Periodic minorants for the fluxonium potential 0.125φ² + 6 cos φ

A Josephson junction shunted by an inductor, at half a flux quantum, has H = 4n² + V in units of its charging energy, with V = 0.125φ² + 6 cos φ. Here n = −i d/dφ, and φ runs over the whole line. Bound the two lowest levels, E₀ and E₁.

Bounds, including those on π² and E₁ − E₀, are rounded outwards (lower ones down, upper ones up). Gaps come from the printed numbers.

Replacing the cosine by −6 leaves an oscillator of frequency √2, so E₀ ≥ −5.30 and E₁ ≥ −3.88. To do better, take a whole number M, put z = cos(φ/M), and keep the first J of the positive terms in φ² = M²[2(1 − z) + (1/3)(1 − z)² + (4/45)(1 − z)³ + …], for |φ| ≤ πM. Neumann cuts at ±πM only lower the levels, so in each parity the lesser of the inner level and the least V outside is a lower bound. With M = 3, V > 5.025 outside, as π² > 9.8, and J = 1 gives V ≥ 24z³ − 20.25z + 2.25 inside. The inner problem's lowest even and odd states ψ have the sign of a factor G, so μₜ = ∫zᵗGψ dφ are moments of a positive measure (Handy and Bessis). Write (H − E)Gh(z) = GR, with primes for d/dz. Then ∫GRψ dφ = 0 is their recursion.
For E₀, with G = 1 and μ₀ = 1:
  R = ((4/9)z² − 4/9)h″ + (4/9)zh′ + (24z³ − 20.25z + 2.25 − E)h
  24μₜ₊₃ − 20.25μₜ₊₁ + [(1/36)(16t² + 81) − E]μₜ − (4/9)t(t − 1)μₜ₋₂ = 0
  μ₃ = (−9 + 4E + 81μ₁)/96
  μ₄ = (−97μ₁ + 36Eμ₁ + 729μ₂)/864
  μ₅ = (−1163 + 972E + 19683μ₁ − 4640μ₂ + 1152Eμ₂)/27648
At E = −1.74,
  h = −z⁹ + 2.9z⁷ + z⁶ − 2.45z⁵ − 2.14z⁴ − 0.26z³ + 0.996z² + 0.8144z + 0.228
  h′ = −9z⁸ + 20.3z⁶ + 6z⁵ − 12.25z⁴ − 8.56z³ − 0.78z² + 1.992z + 0.8144
  h″ = −72z⁷ + 121.8z⁵ + 30z⁴ − 49z³ − 25.68z² − 1.56z + 1.992
  R = −24z¹² + 89.85z¹⁰ − 15.99z⁹ − 117.525z⁸ + (316049/9000)z⁷ + 63.3625z⁶ − (430057/18000)z⁵ − (13814/1125)z⁴ + (28144/5625)z³ + 0.66644z² − (351287/1125000)z + 1829/75000
R is positive for −1 < z < 1, with minimum 4.8×10⁻⁴ at z ≈ 0.890. As h > 0 too, the local energy E + R/h exceeds E, and E₀ > −1.74 (Barta).
For E₁, with G = sin(φ/6) and μ₀ = 1:
  R = ((4/9)z² − 4/9)h″ + ((8/9)z + 4/9)h′ + (24z³ − 20.25z + 85/36 − E)h
  24μₜ₊₃ − 20.25μₜ₊₁ + [(1/36)(16t² + 16t + 85) − E]μₜ + (4/9)tμₜ₋₁ − (4/9)t(t − 1)μₜ₋₂ = 0
  μ₃ = (−85 + 36E + 729μ₁)/864
  μ₄ = (−16 − 117μ₁ + 36Eμ₁ + 729μ₂)/864
  μ₅ = (−1271 + 972E + 18659μ₁ − 5792μ₂ + 1152Eμ₂)/27648
At E = −1.77,
  h = z⁷ + 0.4z⁶ − 2z⁵ − z⁴ + 0.3z³ + 0.93z² + 0.53z + 0.148
  h′ = 7z⁶ + 2.4z⁵ − 10z⁴ − 4z³ + 0.9z² + 1.86z + 0.53
  h″ = 42z⁵ + 12z⁴ − 40z³ − 12z² + 1.8z + 1.86
  R = 24z¹⁰ + 9.6z⁹ − 68.25z⁸ − 3.08z⁷ + (134843/2250)z⁶ − (8963/900)z⁵ − (1163/72)z⁴ + (21353/6000)z³ + (39683/30000)z² − (2323/7500)z + 761/37500
R is positive for −1 < z < 1, with minimum 0.0044 at z ≈ 0.102. Also h > 0, so E₁ > −1.77.

The table has the best bounds found for other M and J too, each with an exactly checked h. Diagonalization guides the choice of M, E and the highest moment, and the times leave out the lower orders run first. The gap is from E₀'s lower bound to its best upper bound, which is given below, relative to E₁ − E₀ ≈ 0.0456.

M | J | highest moment in either parity | E₀ ≥ | E₁ ≥ | gap | seconds
3 | 1 | 16 | −1.72 | −1.67 | 3.0 | 0.3
3 | 2 | 20 | −1.608 | −1.563 | 0.53 | 0.3
4 | 1 | 20 | −1.657 | −1.614 | 1.6 | 0.5
4 | 3 | 32 | −1.5852 | −1.5396 | 0.027 | 0.9
5 | 4 | 40 | −1.583991 | −1.538348 | 9.4×10⁻⁴ | 2
6 | 6 | 40 | −1.58394831 | −1.53830353 | 8.6×10⁻⁶ | 3

For M = 4 and J = 3 the potential is (2160z⁴ − 8z³ − 2106z² − 264z + 488)/45. Moments up to z⁴, z⁸, z¹², z¹⁶, z²⁰ and z²⁴ give E₀ ≥ −4.9, −2.9, −1.78, −1.600, −1.5858 and −1.5852.

From above, a Gaussian of variance v, and φ times it, have the energies
  1/v + 0.125v + 6 exp(−0.5v)
  3/v + 0.375v + 6(1 − v) exp(−0.5v)

oscillator states of each parity | v | E₀ ≤ | E₁ ≤
1 | 6 | 1.22 | 1.26
4 | 1.4 | −1.5762 | −1.521
12 | 1.4 | −1.5839471 | −1.5383020
45 | 1 | −1.58394792 | −1.53830288

So the best bounds put the transition energy E₁ − E₀ in [0.04564439, 0.04564543].